Two electrons in a plane and a fixed charge of −1 in a cavity of radius 40, odd under reflection: a lower bound from the local energy, built term by term

Electrons 1 and 2 move in the xy plane around a fixed centre of charge −1. Their distances from it are a and b, and from each other u, and ∇ acts on the coordinates of both. A hard wall confines them to a ≤ 40 and b ≤ 40. E is the lowest level with orbital angular momentum 0 whose spatial wave function is odd under y → −y. In atomic units
  H = −∇²/2 + V, with V = 1/a + 1/b + 1/u.
A large variational calculation gives E ≈ 0.1090175 (computed). The task is to prove a lower bound without a basis set.

The configurations are |a − b| ≤ u ≤ a + b, with a ≤ 40 and b ≤ 40. The cosines of the triangle's angles at 1, 2 and the centre are c₁ = (a² + u² − b²)/(2au), c₂ = (b² + u² − a²)/(2bu) and c = (a² + b² − u²)/(2ab). The Cartesian coordinates x₁, y₁, x₂, y₂ are measured from the centre. The lowest state is unique and has no nodes beyond those that its symmetry forces, so it is χ times a function of a, b and u that is symmetric in a and b, where χ = x₁y₂ − y₁x₂. As ∇²χ = 0, ∇²(χf) = χΔf, where Δf = ∇²f + 2∇χ·∇f/χ. Then
  |∇a|² = 1, |∇b|² = 1, |∇u|² = 2, ∇a·∇b = 0, ∇a·∇u = c₁, ∇b·∇u = c₂, Δa = 3/a, Δb = 3/b, Δu = 6/u.

The local energy of φ = χ exp(−S) is
  W = Hφ/φ = V + ΔS/2 − |∇S|²/2.
For any state ψ of this form, integration by parts gives ⟨ψ|H − W|ψ⟩ = ∫|∇ψ − ψ∇φ/φ|²/2 ≥ 0, so E ≥ inf W (Barta's inequality). Here S must be finite inside the region. It may have cusps, but no kink across a surface, which would add a delta function to W. W is concave in the coefficients of S, so optimizing them is a convex problem with one constraint for each configuration, and only a few constraints are active. Adding a multiple of f to S changes W at the rate Δf/2 − ∇S·∇f. It can raise the best bound by at most its coefficient times the sum of these rates, weighted by the active constraints' Lagrange multipliers. Limits are for ε → 0⁺. Where W diverges, the constraint is that its leading coefficient is not negative, and the rates are those of that coefficient. The rates use the printed coefficients. Multipliers and optimized values are only computed. The multipliers add up to 1, apart from those where W diverges, and negligible ones are left out. “Proved” means that W ≥ the bound, with its denominators cleared, was verified rigorously for all configurations by Bernstein subdivision. Proved bounds are rounded down, and the gaps and their percentages come from the bounds and E as printed.

Start with S = α(a + b) + βu + γ(ln(1600 − a²) + ln(1600 − b²)), for which
  W = (3α + 2)/(2a) + (3α + 2)/(2b) + (3β + 1)/u − β² − 4γ/(1600 − a²) − 2γa²/(1600 − a²)² − 4γ/(1600 − b²) − 2γb²/(1600 − b²)² − (α − 2γa/(1600 − a²))²/2 − (α − 2γb/(1600 − b²))²/2 − βc₁(α − 2γa/(1600 − a²)) − βc₂(α − 2γb/(1600 − b²)).
With γ = −1, β = −0.07 and α = 0.01, E ≥ 0.0986 is proved, which leaves a gap of 0.010 to the computed E.
At the optimum, the active constraints are:
  (1) a = 31.1, b = 31.1, u = 55.1 (125° apart as seen from the centre): multiplier 1
  (2) a = 40 − ε, b = 40 − ε, u = ε (electrons 1 and 2 together, both at the wall): ε²W → −γ² − γ, multiplier 0.013
Constraint (1) lies on a = b, where
  W = −β²(4b² − u²)/(4b²) + (3α + 2)/b + (3β + 1)/u − 8γ/(1600 − b²) − 4γb²/(1600 − b²)² − (α + 0.5βu/b − 2γb/(1600 − b²))².

Each new term comes from a scan of simple ones, with constants sized from the variational wave function. Every candidate in turn is added, with all the coefficients roughly optimized, and one is picked by how much of the gap it closes, with a penalty for a long Δf. The other candidates shown are sampled afterwards, favouring those that gain, but leaving out any that beat it or nearly tie. Pairs of the candidates shown are tried too, though some may be skipped. A pair is kept only if it looks clearly better than those tried that include the term picked and have no tiny coefficient. The search also tries dropping a term that it added earlier, or changing any constant in it. These tries are reported only when they are adopted.

Round 1. About 120 candidates are tried for a term δf, including these:
  f = ln(10000 + a² + u²) + ln(10000 + b² + u²), Δf = 24/(10000 + a² + u²) − 4a²/(10000 + a² + u²)² − 8u²/(10000 + a² + u²)² − 8auc₁/(10000 + a² + u²)² + 24/(10000 + b² + u²) − 4b²/(10000 + b² + u²)² − 8u²/(10000 + b² + u²)² − 8buc₂/(10000 + b² + u²)².
  f = a²/(300 + a + b + u) + b²/(300 + a + b + u).
  f = (b − u)/(30 + a) + (a − u)/(30 + b), Δf = 3/(b(30 + a)) − 6/(u(30 + a)) − 3(b − u)/(a(30 + a)²) + 2c₁/(30 + a)² + 2(b − u)/(30 + a)³ + 3/(a(30 + b)) − 6/(u(30 + b)) − 3(a − u)/(b(30 + b)²) + 2c₂/(30 + b)² + 2(a − u)/(30 + b)³.
  f = a³ + b³, Δf = 15a + 15b.
  f = b²/(300 + a + u)² + a²/(300 + b + u)².
Two more from the sample are left out, because their weighted sums of rates are unreliable.
With all the coefficients optimized again:
  f | rates at (1), (2) | weighted sum | best δ | bound
  ln(10000 + a² + u²) + ln(10000 + b² + u²) | 0.00028, 0 | 0.00028 | 6.0 | 0.0999
  a²/(300 + a + b + u) + b²/(300 + a + b + u) | 0.0042, 0 | 0.0042 | 2.0 | 0.1046
  (b − u)/(30 + a) + (a − u)/(30 + b) | 0.00027, 0 | 0.00027 | 7.8 | 0.1008
  a³ + b³ | 200, 0 | 200 | 0.000052 | 0.1059
  b²/(300 + a + u)² + a²/(300 + b + u)² | 0.000012, 0 | 0.000012 | 550 | 0.1025
Keep a³ + b³, so that S = α(a + b) + βu + γ(ln(1600 − a²) + ln(1600 − b²)) + δ(a³ + b³).
With δ = 0.00005, γ = −0.93, β = −0.04 and α = −0.147, E ≥ 0.1058 is proved, which leaves a gap of 0.0032.
At the optimum, the active constraints are:
  (1) a = 28, b = 28, u = 56 (in line on opposite sides of the centre): multiplier 0.83
  (2) a = 37, b = 37, u = 48 (81° apart as seen from the centre): multiplier 0.17
Constraint (1) lies on a = b, u = 2b, where
  W = (6α + 3β + 5)/(2b) + 15δb − 8γ/(1600 − b²) − 4γb²/(1600 − b²)² − (α + β + 3δb² − 2γb/(1600 − b²))².

Round 2. About 110 candidates are tried for a term ηf, including these:
  f = (b − u)/(30 + a) + (a − u)/(30 + b).
  f = ln(10000 + a² + b² + u²), Δf = 4(80000 + 7a² + 7b² + 4u²)/(10000 + a² + b² + u²)².
  f = ab/(a + b + u), Δf = 3a/(b(a + b + u)) + 3b/(a(a + b + u)) − a(5 + 2c₂)/(a + b + u)² − 6ab/(u(a + b + u)²) − b(5 + 2c₁)/(a + b + u)² + 4ab(2 + c₁ + c₂)/(a + b + u)³.
  f = ab/(30 + a + b + u), Δf = 3a/(b(30 + a + b + u)) + 3b/(a(30 + a + b + u)) − a(5 + 2c₂)/(30 + a + b + u)² − 6ab/(u(30 + a + b + u)²) − b(5 + 2c₁)/(30 + a + b + u)² + 4ab(2 + c₁ + c₂)/(30 + a + b + u)³.
With all the coefficients optimized again:
  f | rates at (1), (2) | weighted sum | best η | bound
  (b − u)/(30 + a) + (a − u)/(30 + b) | 0.0011, −0.00031 | 0.00086 | 3.5 | 0.1082
  ln(10000 + a² + b² + u²) | 0.00109, −0.00473 | 0.00010 | 8.4 | 0.1064
  ab/(a + b + u) | 0.014, −0.096 | −0.0047 | −0.32 | 0.1069
  ab/(30 + a + b + u) | 0.013, −0.091 | −0.0047 | −0.36 | 0.1070
Keep (b − u)/(30 + a) + (a − u)/(30 + b), so that S = α(a + b) + βu + γ(ln(1600 − a²) + ln(1600 − b²)) + δ(a³ + b³) + η((b − u)/(30 + a) + (a − u)/(30 + b)).
With η = 3.6, δ = 0.000047, γ = −1, β = 0.043 and α = −0.2003, E ≥ 0.10821 is proved, which leaves a gap of 0.00081.
At the optimum, the active constraints are:
  (1) a = 28.1, b = 28.1, u = 49 (121° apart as seen from the centre): multiplier 0.53
  (2) a = 36.3, b = 26.3, u = 55.1 (123° apart as seen from the centre): multiplier 0.47
  (3) a = 40 − ε, b = 40 − ε, u = ε (electrons 1 and 2 together, both at the wall): ε²W → −γ² − γ, multiplier 0.0024

Round 3. About 110 candidates are tried for a term ζf, including these:
  f = u²/(20 + a + b), Δf = 16/(20 + a + b) − 3u²/(a(20 + a + b)²) − 3u²/(b(20 + a + b)²) − 4u(c₁ + c₂)/(20 + a + b)² + 4u²/(20 + a + b)³.
  f = a²u + b²u, Δf = 6a²/u + 6b²/u + 16u + 4ac₁ + 4bc₂.
  f = (b − u)²/(10 + a)² + (a − u)²/(10 + b)².
  f = abu, Δf = 6ab/u + 3au/b + 3bu/a + 2ac₂ + 2bc₁.
With all the coefficients optimized again:
  f | rates at (1), (2), (3) | weighted sum | best ζ | bound
  u²/(20 + a + b) | 0.10, −0.099, 0 | 0.0065 | 0.025 | 0.10834
  a²u + b²u | 700, −650, 0 | 66 | 0.00000066 | 0.10825
  (b − u)²/(10 + a)² + (a − u)²/(10 + b)² | 0.0014, −0.00026, 0 | 0.00062 | 0.37 | 0.10844
  abu | 300, −200, 0 | 65 | 0.00000072 | 0.10826
Keep (b − u)²/(10 + a)² + (a − u)²/(10 + b)², so that S = α(a + b) + βu + γ(ln(1600 − a²) + ln(1600 − b²)) + δ(a³ + b³) + η((b − u)/(30 + a) + (a − u)/(30 + b)) + ζ((b − u)²/(10 + a)² + (a − u)²/(10 + b)²).
With ζ = 0.38, η = 4.4, δ = 0.000047, γ = −0.999, β = 0.043 and α = −0.1979, E ≥ 0.10841 is proved, which leaves a gap of 0.00061.
At the optimum, the active constraints are:
  (1) a = 28.5, b = 28.5, u = 45.8 (107° apart as seen from the centre): multiplier 0.34997
  (2) a = 35.9, b = 26.7, u = 51.7 (110° apart as seen from the centre): multiplier 0.27
  (3) a = 36.4, b = 25.4, u = 61.8 (in line on opposite sides of the centre): multiplier 0.23
  (4) a = 27.5, b = 27.5, u = 55 (in line on opposite sides of the centre): multiplier 0.15
  (5) a = 39.9, b = 39.9, u = 10 (14° apart as seen from the centre): multiplier 0.00003

Round 4. About 9 candidates are tried for a term κf, including these:
  f = u², Δf = 16.
  f = (b − u)³/(10 + a)² + (a − u)³/(10 + b)².
  f = ln(20 + u), Δf = 6/(u(20 + u)) − 2/(20 + u)².
  f = ln(5 + a + b − u), Δf = 3/(a(5 + a + b − u)) + 3/(b(5 + a + b − u)) − 6/(u(5 + a + b − u)) − 2(2 − c₁ − c₂)/(5 + a + b − u)².
  f = ln(20 + a + b), Δf = 3/(a(20 + a + b)) + 3/(b(20 + a + b)) − 2/(20 + a + b)².
  f = a²u + b²u.
With all the coefficients optimized again:
  f | rates at (1), (2), (3), (4), (5) | weighted sum | best κ | bound
  u² | 13.6, −5.21, −19.2, 12.2, −38.3 | 0.77 | 0.000029 | 0.10845
  (b − u)³/(10 + a)² + (a − u)³/(10 + b)² | −0.13, −0.037, 0.28, 0.046, −8.4 | 0.016 | 0.0048 | 0.10847
  ln(20 + u) | 0.00170, −0.00117, −0.00224, 0.00106, −0.0683 | −0.000079 | −0.54 | 0.10845
  ln(5 + a + b − u) | −0.0030, −0.0038, 0.010, 0.011, −0.24 | 0.0019 | 0.020 | 0.10845
  ln(20 + a + b) | 0.00116, −0.00145, −0.00161, 0.00179, −0.200 | −0.000093 | −0.80 | 0.10850
  a²u + b²u | 660, −410, −780, 810, −22000 | 62 | 0.00000076 | 0.10846
Keep ln(20 + a + b), so that S = α(a + b) + βu + γ(ln(1600 − a²) + ln(1600 − b²)) + δ(a³ + b³) + η((b − u)/(30 + a) + (a − u)/(30 + b)) + ζ((b − u)²/(10 + a)² + (a − u)²/(10 + b)²) + κ ln(20 + a + b).
With κ = −0.8, ζ = 0.4, η = 4.6, δ = 0.000046, γ = −0.999, β = 0.0494 and α = −0.1891, E ≥ 0.10847 is proved, which leaves a gap of 0.00055.
At the optimum, the active constraints are:
  (1) a = 28.3, b = 28.3, u = 46.1 (109° apart as seen from the centre): multiplier 0.549997
  (2) a = 36.5, b = 26.5, u = 63 (in line on opposite sides of the centre): multiplier 0.22
  (3) a = 27.5, b = 27.5, u = 55 (in line on opposite sides of the centre): multiplier 0.14
  (4) a = 36.8, b = 36.8, u = 53.6 (93° apart as seen from the centre): multiplier 0.05
  (5) a = 37.2, b = 37.2, u = 74.4 (in line on opposite sides of the centre): multiplier 0.04
  (6) a = 39.94, b = 39.94, u = 10 (14° apart as seen from the centre): multiplier 0.000003

Round 5. About 4 candidates are tried for a term νf, including these:
  f = (b − u)³/(10 + a)² + (a − u)³/(10 + b)².
  f = u².
  f = a²u + b²u.
  f = abu.
With all the coefficients optimized again:
  f | rates at (1), (2), (3), (4), (5), (6) | weighted sum | best ν | bound
  (b − u)³/(10 + a)² + (a − u)³/(10 + b)² | −0.13, 0.30, 0.047, −0.060, 0.71, −13 | 0.026 | 0.0048 | 0.10855
  u² | 14, −23, 12, −33, −99, −72 | −1.3 | −0.00034 | 0.10864
  a²u + b²u | 680, −950, 800, −2800, −5100, −38000 | −67 | −0.0000048 | 0.10861
  abu | 290, −320, 340, −1500, −2600, −19000 | −42 | −0.0000074 | 0.10859
Keep u², so that S = α(a + b) + βu + γ(ln(1600 − a²) + ln(1600 − b²)) + δ(a³ + b³) + η((b − u)/(30 + a) + (a − u)/(30 + b)) + ζ((b − u)²/(10 + a)² + (a − u)²/(10 + b)²) + κ ln(20 + a + b) + νu².
With ν = −0.0003, κ = −5.2, ζ = 0.6, η = 7.2, δ = 0.0000423, γ = −1, β = 0.1573 and α = −0.17654, E ≥ 0.10863 is proved, which leaves a gap of 0.00039.
A further scan has too few forms of term left, so stop here.

In all, S = −0.17654(a + b) + 0.1573u − (ln(1600 − a²) + ln(1600 − b²)) + 0.0000423(a³ + b³) + 7.2((b − u)/(30 + a) + (a − u)/(30 + b)) + 0.6((b − u)²/(10 + a)² + (a − u)²/(10 + b)²) − 5.2 ln(20 + a + b) − 0.0003u²
gives E ≥ 0.10863. The gap is 3.7% of the first one. Optimized, all the terms give 0.10864, and leaving out one that was added earlier would give:
  without a³ + b³: 0.1029
  without (b − u)/(30 + a) + (a − u)/(30 + b): 0.10788
  without (b − u)²/(10 + a)² + (a − u)²/(10 + b)²: 0.10831
  without ln(20 + a + b): 0.10845